The three lowest ¹D° levels of O⁶⁺, with the nucleus screened at κ = 0.06

Two electrons move in continuous space around a fixed nucleus of charge 8. In atomic units,
H = p₁²/2 + p₂²/2 − 8exp(−0.06r₁)/r₁ − 8exp(−0.06r₂)/r₂ + 1/r₁₂.
The ¹D° sector has L = 2, odd parity and symmetry in the positions of 1 and 2. It has no s orbitals, so its continuum starts at E∞, the screened 2p energy of O⁷⁺. Enclose its lowest levels E₁ ≤ E₂ ≤ E₃, relative to the binding energies Bₖ = E∞ − Eₖ, taking the bound on E₄ from a homotopy.

Bounds and the final ranges are rounded outwards (lower ends down, upper ends up), but Ritz values along the path to the nearest. Gaps, shortfalls and margins come from the printed numbers, unless stated otherwise.

The start. Dropping 1/r₁₂ leaves H(0), two electrons in −8exp(−0.06r)/r. Counting nodes in interval arithmetic gives −7.528869603 ≤ E∞ ≤ −7.528869602. Every other orbital with l ≥ 1 lies above −3.1, and twice that exceeds E∞, so below E∞ one electron stays in 2p. Screening raises a level by between 0 and 0.48:
orbital | Coulomb | screened ≥ | Coulomb + 0.48
3d | −3.55556 | −3.09398 | −3.07556
4d | −2.00000 | −1.55582 | −1.52000
5d | −1.28000 | −0.85699 | −0.80000
6d | −0.88889 | −0.49019 | −0.40889
7d | −0.65306 | −0.28113 | −0.17306
8d | −0.50000 | −0.15670 | −0.02000
9d | −0.39506 | −0.08177 | 0.08494
Adding E∞, the lowest ¹D° levels of H(0) are at least −10.6229 (2p3d), −9.0847 (2p4d), −8.3859 (2p5d), −8.0191 (2p6d), −7.8100 (2p7d), −7.6856 (2p8d) and −7.6107 (2p9d).

The homotopy. H(t) = H(0) + t/r₁₂ increases with t, so a lower bound on a level holds for all later t. Each step picks a t at which level j is still under the known bound ρ on level j + 1, and bounds level j by Temple's inequality, Eⱼ ≥ ⟨H⟩ − σ²/(ρ − ⟨H⟩), for a function of 147 terms with variance σ². It starts from H(0)'s level 6, and rounds each bound down:
t | known | ⟨H(t)⟩ | σ² | new
0.915 | E₆ ≥ −7.6856 | −7.68695 | 1.17e-6 | E₅ ≥ −7.6879
1 | E₅ ≥ −7.6879 | −7.83143 | 2.34e-6 | E₄ ≥ −7.8315
So the index falls from 6 to 4, and that level's Ritz value at t = 1 is −7.8314.

The lowest Ritz values along the path, in the homotopy's space of 147 terms:
t | E₁ | E₂ | E₃ | E₄ | E₅
0 | −10.6228 | −9.0847 | −8.3858 | −8.0190 | −7.8100
0.25 | −10.4381 | −8.9750 | −8.3146 | −7.9699 | −7.7747
0.5 | −10.2566 | −8.8680 | −8.2454 | −7.9222 | −7.7407
0.75 | −10.0783 | −8.7636 | −8.1780 | −7.8760 | −7.7079
1 | −9.9033 | −8.6618 | −8.1127 | −7.8314 | −7.6764

Temple and Lehmann. Take the bound on E₄ as ρ = −7.8315. No level lies between E₃ and ρ, so (H − E₃)(H + 7.8315) ≥ 0. Any ψ with ⟨H⟩ < −7.8315 and variance σ² then gives E₃ ≥ ⟨H⟩ − σ²/(−7.8315 − ⟨H⟩). Temple's bound uses the third Rayleigh–Ritz function, and Lehmann's the function that maximizes the right-hand side, among
ψ = [Aw₂P(Ω) + Aw₁P(Ω − 2)] exp(−4r₁ − 1.1r₂) + Aw₂P(Ω − 2) exp(−6r₁ − 6r₂) + (1 ↔ 2),
where wⱼ = xⱼ + iyⱼ, A = w₁z₂ − z₁w₂, and each P(n) is any polynomial of degree n in r₁, r₂, r₁₂ (absent for n < 0). The table gives the Ritz upper bound, that function's variance, the two lower bounds, and the gap from Lehmann to Ritz.
Ω | terms | Ritz | σ² | Temple | Lehmann | gap/B₃ | seconds
1 | 4 | −3.51 | 8.48 | – | – | – | 0.04
2 | 12 | −8.037 | 0.0843 | −8.45 | −8.15 | 0.19 | 0.1
3 | 28 | −8.095 | 0.0921 | −8.45 | −8.115 | 0.034 | 0.3
4 | 55 | −8.1108 | 0.022125 | −8.191 | −8.1131 | 0.0039 | 0.4
5 | 96 | −8.11256 | 0.00236 | −8.1210 | −8.11293 | 6.3e-4 | 1
6 | 154 | −8.112677 | 1.94e-4 | −8.11337 | −8.112765 | 1.5e-4 | 2
Up to Ω = 1 the Ritz value exceeds −7.8315, so no lower bound is given. Interval arithmetic certifies −8.112765 ≤ E₃ ≤ −8.112677, and the upper bound gives the scale B₃ ≈ 0.5838.

A certificate of 10 terms:
ψ = (1 − 1.448r₂ − 0.008971r₁₂ + 0.6029r₂² + 0.006389r₂r₁₂ − 0.07318r₂³ − 0.000994r₂²r₁₂) Aw₂ exp(−4r₁ − 1.1r₂) + (−1.582r₂ − 0.784r₁ + 0.9416r₁₂) Aw₂ exp(−6r₁ − 6r₂) + (1 ↔ 2)
has ⟨H⟩ ≈ −7.91453 and σ² ≈ 0.0166. Subtracting 0.0166/0.08303 gives E₃ ≥ −8.1145, which is 0.0031 B₃ short of the upper bound. Refitting without each term in turn, with unrounded coefficients, multiplies the shortfall by 4.0, 5.6, 1.1, 8.2, 1.1, 12, 1.1, 1.3, 1.1, 1.2.

Uncertified moments of three trial functions for E₃, where a cusp is the mean logarithmic slope of ψ/A at contact:
function | Ritz, Ω = 2 | Lehmann, Ω = 2 | Ritz, Ω = 6
⟨r₁⟩ = ⟨r₂⟩ | 3.571 | 3.585 | 2.793
⟨r₁₂⟩ | 6.550 | 6.576 | 5.017
⟨1/r₁₂⟩ | 0.1792 | 0.1680 | 0.2575
cusp in r₁ (Kato's value: −4) | −4.013 | −4.000 | −4.002

Level 2. The lower bound on E₃, rounded down, now serves as ρ = −8.113, with
ψ = [Aw₂P(Ω) + Aw₁P(Ω − 2)] exp(−4r₁ − 2.3r₂) + Aw₂P(Ω − 2) exp(−6r₁ − 6r₂) + (1 ↔ 2).
Ω | terms | Ritz | σ² | Temple | Lehmann | gap/B₂ | seconds
1 | 4 | −8.42 | 0.520 | −10.2 | −9.9 | 1.3 | 0.04
2 | 12 | −8.638 | 0.118 | −8.87 | −8.693 | 0.049 | 0.2
3 | 28 | −8.6602 | 0.0136 | −8.686 | −8.6628 | 0.0023 | 0.3
4 | 55 | −8.66173 | 0.00105 | −8.6637 | −8.66188 | 1.3e-4 | 0.5
5 | 96 | −8.6618056 | 4.66e-5 | −8.661891 | −8.6618125 | 6.1e-6 | 1
6 | 154 | −8.66180802 | 2.13e-6 | −8.6618120 | −8.66180856 | 4.8e-7 | 2
At Ω = 2, by the unrounded values, Lehmann gives up about 0.014 in ⟨H⟩ to cut σ² from 0.118 to 0.0349. So −8.66180856 ≤ E₂ ≤ −8.66180802, and the upper bound gives the scale B₂ ≈ 1.133.

A certificate of 9 terms:
ψ = (1 − 0.346r₂ + 0.0637r₁₂ − 0.0887r₁r₂ + 0.0946r₁r₁₂ − 0.0173r₁₂² − 0.115r₂³ + 0.0498r₁r₂² − 0.0517r₁r₂r₁₂) Aw₂ exp(−4r₁ − 2.3r₂) + (1 ↔ 2)
has ⟨H⟩ ≈ −8.65249 and σ² ≈ 0.00737. Subtracting 0.00737/0.53949 gives E₂ ≥ −8.6662, which is 0.0039 B₂ short of the upper bound. Refitted without each term in turn, the shortfall grows by factors of 73, 11, 2.1, 1.8, 2.1, 1.8, 180, 1.7, 1.9.

What mattered for E₂. With the space at Ω = 5 restricted in one way at a time, the unrounded bounds lie this far from the unrounded Ritz value at Ω = 6, in units of B₂:
restriction | terms | Ritz above | Lehmann below
full space | 96 | 2.1e-6 | 3.9e-6
without exp(−6r₁ − 6r₂) | 76 | 8.3e-6 | 1.4e-5
no r₁₂ in P | 41 | 4.7e-4 | 0.0085
even powers of r₁₂ in P | 60 | 3.1e-5 | 0.0018
P linear in r₁₂ | 68 | 4.9e-6 | 1.4e-4
P quadratic in r₁₂ | 84 | 2.2e-6 | 8.6e-6
only the factor Aw₂ | 76 | 3.2e-6 | 7.8e-6

Level 1. The lower bound on E₂, rounded down, now serves as ρ = −8.67, with
ψ = [Aw₂P(Ω) + Aw₁P(Ω − 2)] exp(−4r₁ − 3r₂) + Aw₂P(Ω − 2) exp(−6r₁ − 6r₂) + (1 ↔ 2).
Ω | terms | Ritz | σ² | Temple | Lehmann | gap/B₁ | seconds
0 | 1 | −9.75 | 0.478 | −10.20 | −10.20 | 0.19 | 0.03
1 | 4 | −9.892 | 0.0607 | −9.942 | −9.914 | 0.0093 | 0.04
2 | 12 | −9.90289 | 0.00455 | −9.9066 | −9.90374 | 3.6e-4 | 0.2
3 | 28 | −9.903252 | 2.36e-4 | −9.90345 | −9.903309 | 2.4e-5 | 0.3
4 | 55 | −9.9032629 | 1.21e-5 | −9.9032728 | −9.9032700 | 3.0e-6 | 0.5
So −9.9032700 ≤ E₁ ≤ −9.9032629, and the upper bound gives the scale B₁ ≈ 2.374.

A certificate of 8 terms:
ψ = (1 + 0.26r₂ + 0.16r₁₂ + 0.26r₂² + 0.036r₁² − 0.027r₁₂² − 0.057r₁r₂² + 0.052r₁r₂r₁₂) Aw₂ exp(−4r₁ − 3r₂) + (1 ↔ 2)
has ⟨H⟩ ≈ −9.900730 and σ² ≈ 0.00396. Subtracting 0.00396/1.23073 gives E₁ ≥ −9.90395, which is 2.9e-4 B₁ short of the upper bound. Refitted without each term in turn, the shortfall grows by factors of 380, 7.7, 11, 15, 1.9, 2.2, 2.8, 2.5.

Where the slack in E₁ is. By quadrature, each range of the larger distance holds these shares of the Ritz function's probability and variance:
max(r₁, r₂) | probability at Ω = 3 | σ² at Ω = 2 | σ² at Ω = 3
below 0.2 | < 0.1% | 2.7% | 4.5%
0.2 to 0.6 | 1.6% | 41.0% | 35.7%
0.6 to 2 | 83.5% | 42.3% | 46.9%
2 to 4 | 14.9% | 13.3% | 11.0%
above 4 | < 0.1% | 0.7% | 1.9%

What the starting level buys:
start at t = 0 | steps in t | E₄ ≥ | margin over E₃'s upper bound, in B₃
E₄ ≥ −8.0191 | none | −8.0191 | 0.16
E₅ ≥ −7.81 | 1 | −7.8316 | 0.48
E₆ ≥ −7.6856 | 0.915, 1 | −7.8315 | 0.48
E₇ ≥ −7.6107 | 0.75, 1, 1 | −7.8315 | 0.48

What follows. One unit of energy is about 27.211 eV, and the approximate values come from the lower ends. The last 2 columns show how far each lower bound falls short of the best upper one, divided by that level's scale.
k | Bₖ | ≈ Bₖ in eV | H(0) | Lehmann
1 | 2.3743932 to 2.3744004 | 64.6 | 0.30 | 3.0e-6
2 | 1.13293841 to 1.13293896 | 30.8 | 0.37 | 4.8e-7
3 | 0.583807 to 0.583896 | 15.9 | 0.47 | 1.5e-4
The fourth ¹D° level is bound by at most 0.31.